Proving Temple's hypothesis for ¹Σg⁺, ³Σu⁺ and ¹Σu⁺ in F₂¹⁶⁺ at R = 0.6 bohr

Two electrons move in the continuum around fixed nuclei: F(1) and F(2) are a distance R apart, where R = 0.6. In atomic units Ĥ = h₁ + h₂ + 1/r₁₂, with h = −∇²/2 − 9/r_F(1) − 9/r_F(2). Energies omit the nuclear repulsion, 81/0.6 = 135. The point group is D∞h, of whose rotations about the z axis only multiples of 45° are used to sort the states. In each of the sectors ¹Σg⁺ (totally symmetric), ³Σu⁺ (transforming like z) and ¹Σu⁺, the levels are E₀ ≤ E₁ ≤ …, with each multiplet counted once. How much repulsion must a bound on E₁ keep for Temple's inequality to bound E₀?

Bounds are rounded outwards (lower ones and ρ down, upper ones up). Gaps and widths come from the printed numbers, and the gaps are rounded up.

For a normalized ψ of K symmetrized correlated Gaussians, λ = ⟨Ĥ⟩ is an upper bound and r = (Ĥ − λ)ψ is the residual. If λ < ρ ≤ E₁, then (Ĥ − E₀)(Ĥ − ρ) ≥ 0, which gives Temple's E₀ ≥ λ − ‖r‖²/(ρ − λ). Even with half its kinetic energy, h is certified to stay above −107. So with T the electrons' kinetic energy and any s > 0, Ĥ + c ≥ (T + s)/2 for c = 214 + s/2. Dividing the product by Ĥ + c discounts the residual's short wavelengths, and gives the weighted bound E₀ ≥ λ − μ(ρ + c)/(ρ − λ) for a certified μ ≥ 2⟨r|(T + s)⁻¹|r⟩. Both norms are rounded up far enough to cover the rounding of λ.

The states of h below −12.1 are counted by the eigenvalues above 1 of its Birman–Schwinger kernel. Expanding that in 1300 Sturmians, with a bound on the rest, shows that eigenvalue number 15 is at most 0.977, so there are only 14: 4×σg + 2×σu + 2×πu + πg + δg. Gaussian orbitals |i⟩ approximate those, and 2×σg + 2×σu + πg + πu more, marked °, allow for correlation. Bounds on their residuals prove h ≥ Σ eᵢ|i⟩⟨i| − 12.1(1 − P), where P projects on all 22. These are the main ones used below, with their radius about the centre of charge and their e:

orbital | √⟨r²⟩ | e
1σg | 0.334 | −57.003
1σu | 0.353 | −54.212
2σg | 0.426 | −25.127
3σg | 0.71 | −20.884
2σu | 0.77 | −18.837
4σg | 1.0 | −12.548
3σu° | 0.42 | −9.877
4σu° | 0.65 | −6.834
6σg° | 0.69 | −1.772

Without repulsion a configuration has its bare energy, the sum of its e. A state with an electron outside P is only known to lie above −57.003 − 12.1 = −69.103, a ceiling on every bound from these orbitals. Bazley's projection restores part of the repulsion: by Cauchy–Schwarz, 1/r₁₂ is at least the operator that is (Q r₁₂ Q)⁻¹ on a set Q of configurations and 0 elsewhere, so that replacement lowers every level. A bound is set either by an eigenvalue of the matrix inside Q or by something left outside. Q starts from the lowest two configurations. Each later step adds the lowest one outside if that holds the bound down, and otherwise the one that gains most at that step. The first few give a certificate: with their bare energies D on a diagonal and a rounded matrix M ≥ Q r₁₂ Q, completing squares in D + M⁻¹ − x leaves as many negative ones as there are eigenvalues below x. That is done with the exact M⁻¹ and shown rounded, without terms under 0.0005, and rounding M and x can leave it a little below the table's row for the same configurations. The conclusions use each table's last row, and not these short certificates. Each table also shows how far below λ the two bounds on E₀ fall with that ρ, rounded up.

¹Σg⁺ has 6·7/2 (σg⊗σg) + 4·5/2 (σu⊗σu) + 3·4/2 (πu⊗πu) + 2·3/2 (πg⊗πg) + 1·2/2 (δg⊗δg) = 41 configurations. With K = 128 (15 s), λ = −110.988899, ‖r‖² = 37.2, s = 50, c = 239 and μ = 2.24×10⁻⁵.

added to Q | its bare energy | ρ set by | ρ | ρ − λ | Temple gap | weighted gap
nothing |  | (1σu)² | −108.43 | 2.558899 | 14.6 | 0.001143
(1σg)² | −57.003 − 57.003 = −114.006 | (1σu)² | −108.43 | 2.558899 | 14.6 | 0.001143
(1σu)² | −54.212 − 54.212 = −108.424 | Q's matrix | −105.33 | 5.658899 | 6.58 | 0.000530
1σg 2σg | −57.003 − 25.127 = −82.130 | Q's matrix | −105.20 | 5.788899 | 6.43 | 0.000518
1σu 4σu° | −54.212 − 6.834 = −61.046 | Q's matrix | −105.15 | 5.838899 | 6.38 | 0.000514
1σu 2σu | −54.212 − 18.837 = −73.049 | Q's matrix | −105.07 | 5.918899 | 6.29 | 0.000507
1σg 6σg° | −57.003 − 1.772 = −58.775 | Q's matrix | −105.00 | 5.988899 | 6.22 | 0.000502
all 41 |  | Q's matrix | −104.66 | 6.328899 | 5.88 | 0.000476

Dropping the repulsion already gives ρ > λ. For the first three, with x = −105.222:

rows of M | rows of M⁻¹, to four decimals | diagonal of D + M⁻¹ − x
0.420  −0.185  0.027 | 2.9300  1.2614  0.1024 | −5.8540
−0.185  0.438  −0.102 | 1.2614  2.9440  0.5501 | −0.2580
0.027  −0.102  0.484 | 0.1024  0.5501  2.1763 | 25.2683

The quadratic form is about 25.268(v₃ + 0.004v₁ + 0.022v₂)² − 5.854(v₁ − 0.215v₂)² + 0.0008v₂². Outside Q nothing is below 1σg 3σg at −77.887, so E₁ ≥ −105.222, against the table's −105.20.

³Σu⁺ has 6·4 (σg⊗σu) + 3·2 (πu⊗πg) = 30 configurations. With K = 128 (18 s), λ = −109.4647700, ‖r‖² = 31.1, s = 50, c = 239 and μ = 5.80×10⁻⁶.

added to Q | its bare energy | ρ set by | ρ | ρ − λ | Temple gap | weighted gap
nothing |  | 1σu 2σg | −79.34 | 30.1247700 | 1.04 | 0.0000308
1σg 1σu | −57.003 − 54.212 = −111.215 | 1σu 2σg | −79.34 | 30.1247700 | 1.04 | 0.0000308
1σu 2σg | −54.212 − 25.127 = −79.339 | Q's matrix | −77.43 | 32.0347700 | 0.971 | 0.0000293
1σg 3σu° | −57.003 − 9.877 = −66.880 | Q's matrix | −77.37 | 32.0947700 | 0.970 | 0.0000293
1σu 4σg | −54.212 − 12.548 = −66.760 | Q's matrix | −77.33 | 32.1347700 | 0.968 | 0.0000292
1σu 6σg° | −54.212 − 1.772 = −55.984 | Q's matrix | −77.29 | 32.1747700 | 0.967 | 0.0000292
2σg 3σu° | −25.127 − 9.877 = −35.004 | Q's matrix | −77.26 | 32.2047700 | 0.966 | 0.0000292
all 30 |  | Q's matrix | −77.18 | 32.2847700 | 0.964 | 0.0000291

Dropping the repulsion already gives ρ > λ. For the first three, with x = −77.374:

rows of M | rows of M⁻¹, to four decimals | diagonal of D + M⁻¹ − x
0.615  −0.087  0.050 | 1.6708  0.2479  −0.1201 | −32.1702
−0.087  0.537  −0.102 | 0.2479  1.9765  0.3901 | 0.0115
0.050  −0.102  0.485 | −0.1201  0.3901  2.1563 | 12.6503

The quadratic form is about −32.170(v₁ − 0.008v₂ + 0.004v₃)² + 12.651(v₃ + 0.031v₂)² + 0.0014v₂². Outside Q nothing is below 1σg 2σu at −75.840, so E₁ ≥ −77.374, against the table's −77.37.

¹Σu⁺ has 6·4 (σg⊗σu) + 3·2 (πu⊗πg) = 30 configurations. With K = 128 (17 s), λ = −105.7386475, ‖r‖² = 33.3, s = 50, c = 239 and μ = 1.17×10⁻⁵.

added to Q | its bare energy | ρ set by | ρ | ρ − λ | Temple gap | weighted gap
nothing |  | 1σu 2σg | −79.34 | 26.3986475 | 1.27 | 0.0000708
1σg 1σu | −57.003 − 54.212 = −111.215 | 1σu 2σg | −79.34 | 26.3986475 | 1.27 | 0.0000708
1σu 2σg | −54.212 − 25.127 = −79.339 | Q's matrix | −77.17 | 28.5686475 | 1.17 | 0.0000663
1σg 3σu° | −57.003 − 9.877 = −66.880 | Q's matrix | −77.03 | 28.7086475 | 1.16 | 0.0000661
1σu 4σg | −54.212 − 12.548 = −66.760 | Q's matrix | −76.94 | 28.7986475 | 1.16 | 0.0000659
1σu 6σg° | −54.212 − 1.772 = −55.984 | Q's matrix | −76.84 | 28.8986475 | 1.16 | 0.0000657
1σg 4σu° | −57.003 − 6.834 = −63.837 | Q's matrix | −76.82 | 28.9186475 | 1.16 | 0.0000657
all 30 |  | Q's matrix | −76.74 | 28.9986475 | 1.15 | 0.0000655

Dropping the repulsion already gives ρ > λ. For the first three, with x = −77.034:

rows of M | rows of M⁻¹, to four decimals | diagonal of D + M⁻¹ − x
0.244  −0.057  −0.001 | 4.2266  0.5463  0.1541 | −29.9544
−0.057  0.476  −0.124 | 0.5463  2.3276  0.6192 | 0.0226
−0.001  −0.124  0.467 | 0.1541  0.6192  2.3061 | 12.4601

The quadratic form is about −29.954(v₁ − 0.018v₂ − 0.005v₃)² + 12.461(v₃ + 0.050v₂)² + 0.0015v₂². Outside Q nothing is below 1σg 2σu at −75.840, so E₁ ≥ −77.034, against the table's −77.03.

Below, E₀ is enclosed by λ and the smallest gap. Separate Ritz calculations bound E₁ from above. The width of E₀'s enclosure is given relative to the ionization energy (the ion's ground energy, from a separate trial function, less this level's upper bound: −56.999 + 110.988 = 53.989 for ¹Σg⁺, −56.999 + 109.464 = 52.465 for ³Σu⁺, −56.999 + 105.738 = 48.739 for ¹Σu⁺).

sector | leading configurations of E₀ → E₁ (uncertified) | E₀ | width | E₁ | E₁ − E₀
¹Σg⁺ | (1σg)² (91%) → (1σu)² (91%) | [−110.989375, −110.988899] | 0.00088% | [−104.66, −104.154] | [6.328, 6.836]
³Σu⁺ | 1σg 1σu (over 99%) → 1σu 2σg (over 99%) | [−109.4647991, −109.4647700] | 0.000055% | [−77.18, −77.092] | [32.284, 32.373]
¹Σu⁺ | 1σg 1σu (over 99%) → 1σu 2σg (99%) | [−105.7387130, −105.7386475] | 0.00013% | [−76.74, −76.470] | [28.998, 29.269]

The second Ritz value of ψ's Gaussians, −76.797 in ³Σu⁺ and −76.069 in ¹Σu⁺, is above E₁ and would be a false ρ. The lowest triplet is ³Σu⁺, as the same methods give ³Πu ≥ −80.274, ³Σg⁺ ≥ −79.912, ³Πg ≥ −77.481 and at least −70.459 in every other sector.